Counting the levels of the cut-off Coulomb potential

In the continuum in three dimensions, H = −½∇² + V(r) in atomic units, with V(r) = −1/(r + 0.25). For E = −0.008, −0.014 and −0.03, limit the number N(ℓ) of levels below E with angular momentum ℓ, and the total Σ(2ℓ + 1)N(ℓ).

Limits and their constants are rounded outwards to the digits shown (lower ones down, upper ones up), before being turned into whole counts. The tables' limits and the percentages come from the printed numbers.

In t = ln r, N(ℓ) counts the levels of −d²/dt² − q below −λ², where λ = ℓ + ½ and q = r²(E − V)/0.5. At E = −0.008, q = 2r²(4/(1 + 4r) − 0.008), which peaks at r ≈ 62 and vanishes at 125. As q ≤ 62.01 ≤ 8.5², only ℓ ≤ 7 can count (Hardy). Each nodal interval needs its own share of ∫q₊^p dt, where q₊ = max(q, 0) (Bargmann for p = 1, otherwise Glaser–Martin–Grosse–Thirring):
∫q₊ dt ≈ 121.89, times 1/2, gives N ≤ 60.95/λ
∫q₊² dt ≈ 5087.3, times 3/16, gives N ≤ 953.9/λ³
∫q₊⁴ dt ≈ 1.3441×10⁷, times 945/8192, gives N ≤ 1551000/λ⁷
∫√q₊ dt ≈ 23.423, times 2/π, gives N ≤ 14.92, as V is monotonic (Calogero–Cohn)
Solvable wells in t, with y ∝ r^b, give both limits. Morse's c + A(2y − y²) has ⌈(√A − √(λ² − c))/|b| − ½⌉ levels. A negative count means none. Interval arithmetic proves:
(a) Aimed at ℓ = 0, y = r/62 allows q ≥ −0.48 + 62(2y − y²), so N ≥ ⌈7.374 − √(λ² + 0.48)⌉.
(b) Aimed at ℓ = 5, y = r/62 allows q ≤ 2.17 + 60(2y − y²), so N ≤ ⌈7.246 − √(λ² − 2.17)⌉ for λ² > 2.17.
(c) Aimed at ℓ = 0, y = r/68 allows q ≤ 0.01 + 66(2y − y²), so N ≤ ⌈7.625 − √(λ² − 0.01)⌉.
The table has the three integral limits that depend on λ, which are to be rounded down, and the lettered ones, which are to be rounded up. Then come the range that all the limits prove, Calogero and Cohn's included, and the true N from a validated node count.
ℓ | p=1 | p=2 | p=4 | (a) | (b) | (c) | proved | N
0 | 121.9 | 7640 | 199000000 | 6.51 | none | 7.14 | 7–8 | 7
1 | 40.7 | 283 | 90800 | 5.72 | 6.97 | 6.13 | 6–7 | 6
2 | 24.4 | 61.1 | 2550 | 4.77 | 5.23 | 5.13 | 5–6 | 5
3 | 17.5 | 22.3 | 242 | 3.80 | 4.08 | 4.13 | 4–5 | 4
4 | 13.6 | 10.5 | 41.6 | 2.82 | 2.994 | 3.13 | 3 | 3
5 | 11.1 | 5.74 | 10.2 | 1.83 | 1.95 | 2.13 | 2 | 2
6 | 9.38 | 3.48 | 3.17 | 0.83 | 0.92 | 1.13 | 1 | 1
7 | 8.13 | 2.27 | 1.17 | −0.16 | −0.10 | 0.13 | 0 | 0
The total, 140, is bracketed by 7 + 18 + 25 + 28 + 27 + 22 + 13 = 140 and 8 + 21 + 30 + 35 + 27 + 22 + 13 = 156. For ℓ ≤ 7, Bargmann alone allows 955, and all the integrals 423. Numerically, as λ rises from ½, N drops at λ ≈ 1.24, 2.30, 3.33, 4.35, 5.36, 6.37 and 7.37. These have Σλ ≈ 30.32 and Σλ³ ≈ 946.1, which are 50% and 99% of their Lieb–Thirring limits, 60.95 and 953.9.

At E = −0.014, q = r²(8/(1 + 4r) − 0.028), which peaks at r ≈ 36 and vanishes at 71.2. As q ≤ 35.22 ≤ 6.5², only ℓ ≤ 5 can count. The integrals are about 68.6002, 1632.8, 1393700 and 17.361, so N ≤ 34.31/λ, 306.2/λ³, 160800/λ⁷ and 11.06.
(a) Aimed at ℓ = 4, y = r/36 allows q ≥ −1.91 + 37(2y − y²), so N ≥ ⌈5.582 − √(λ² + 1.91)⌉.
(b) Aimed at ℓ = 0, y = r/33 allows q ≥ −0.45 + 33(2y − y²), so N ≥ ⌈5.244 − √(λ² + 0.45)⌉.
(c) Aimed at ℓ = 0, y = r/36 allows q ≤ 36(2y − y²), so N ≤ ⌈5.500 − λ⌉.
ℓ | p=1 | p=2 | p=4 | (a) | (b) | (c) | proved | N
0 | 68.7 | 2450 | 20600000 | 4.11 | 4.40 | 5.00 | 5 | 5
1 | 22.9 | 90.8 | 9420 | 3.54 | 3.60 | 4.00 | 4 | 4
2 | 13.8 | 19.6 | 264 | 2.72 | 2.65 | 3.00 | 3 | 3
3 | 9.81 | 7.15 | 24.993 | 1.81 | 1.68 | 2.00 | 2 | 2
4 | 7.63 | 3.37 | 4.31 | 0.87 | 0.69 | 1.00 | 1 | 1
5 | 6.24 | 1.85 | 1.06 | −0.09 | −0.30 | 0.00 | 0 | 0
The total is exactly 5 + 12 + 15 + 14 + 9 = 55.

At E = −0.03, q = r²(8/(1 + 4r) − 0.06), which peaks at r ≈ 17 and vanishes at 33.1. As q ≤ 16.18 ≤ 4.5², only ℓ ≤ 3 can count. The integrals are about 30.885, 339.98, 61397 and 11.413, so N ≤ 15.45/λ, 63.75/λ³, 7083/λ⁷ and 7.27.
(a) Aimed at ℓ = 2, y = r/17 allows q ≥ −2.02 + 18(2y − y²), so N ≥ ⌈3.742 − √(λ² + 2.02)⌉.
(b) Aimed at ℓ = 0, y = r/15 allows q ≥ −0.42 + 15(2y − y²), so N ≥ ⌈3.372 − √(λ² + 0.42)⌉.
(c) Aimed at ℓ = 0, y = r/17 allows q ≤ 17(2y − y²), so N ≤ ⌈3.624 − λ⌉.
ℓ | p=1 | p=2 | p=4 | (a) | (b) | (c) | proved | N
0 | 30.9 | 510 | 907000 | 2.23 | 2.55 | 3.13 | 3–4 | 3
1 | 10.3 | 18.9 | 415 | 1.67 | 1.73 | 2.13 | 2–3 | 2
2 | 6.18 | 4.08 | 11.7 | 0.86 | 0.78 | 1.13 | 1–2 | 1
3 | 4.42 | 1.49 | 1.11 | −0.04 | −0.19 | 0.13 | 0–1 | 1
The total, 21, is bracketed by 3 + 6 + 5 = 14 and 4 + 9 + 10 + 7 = 30.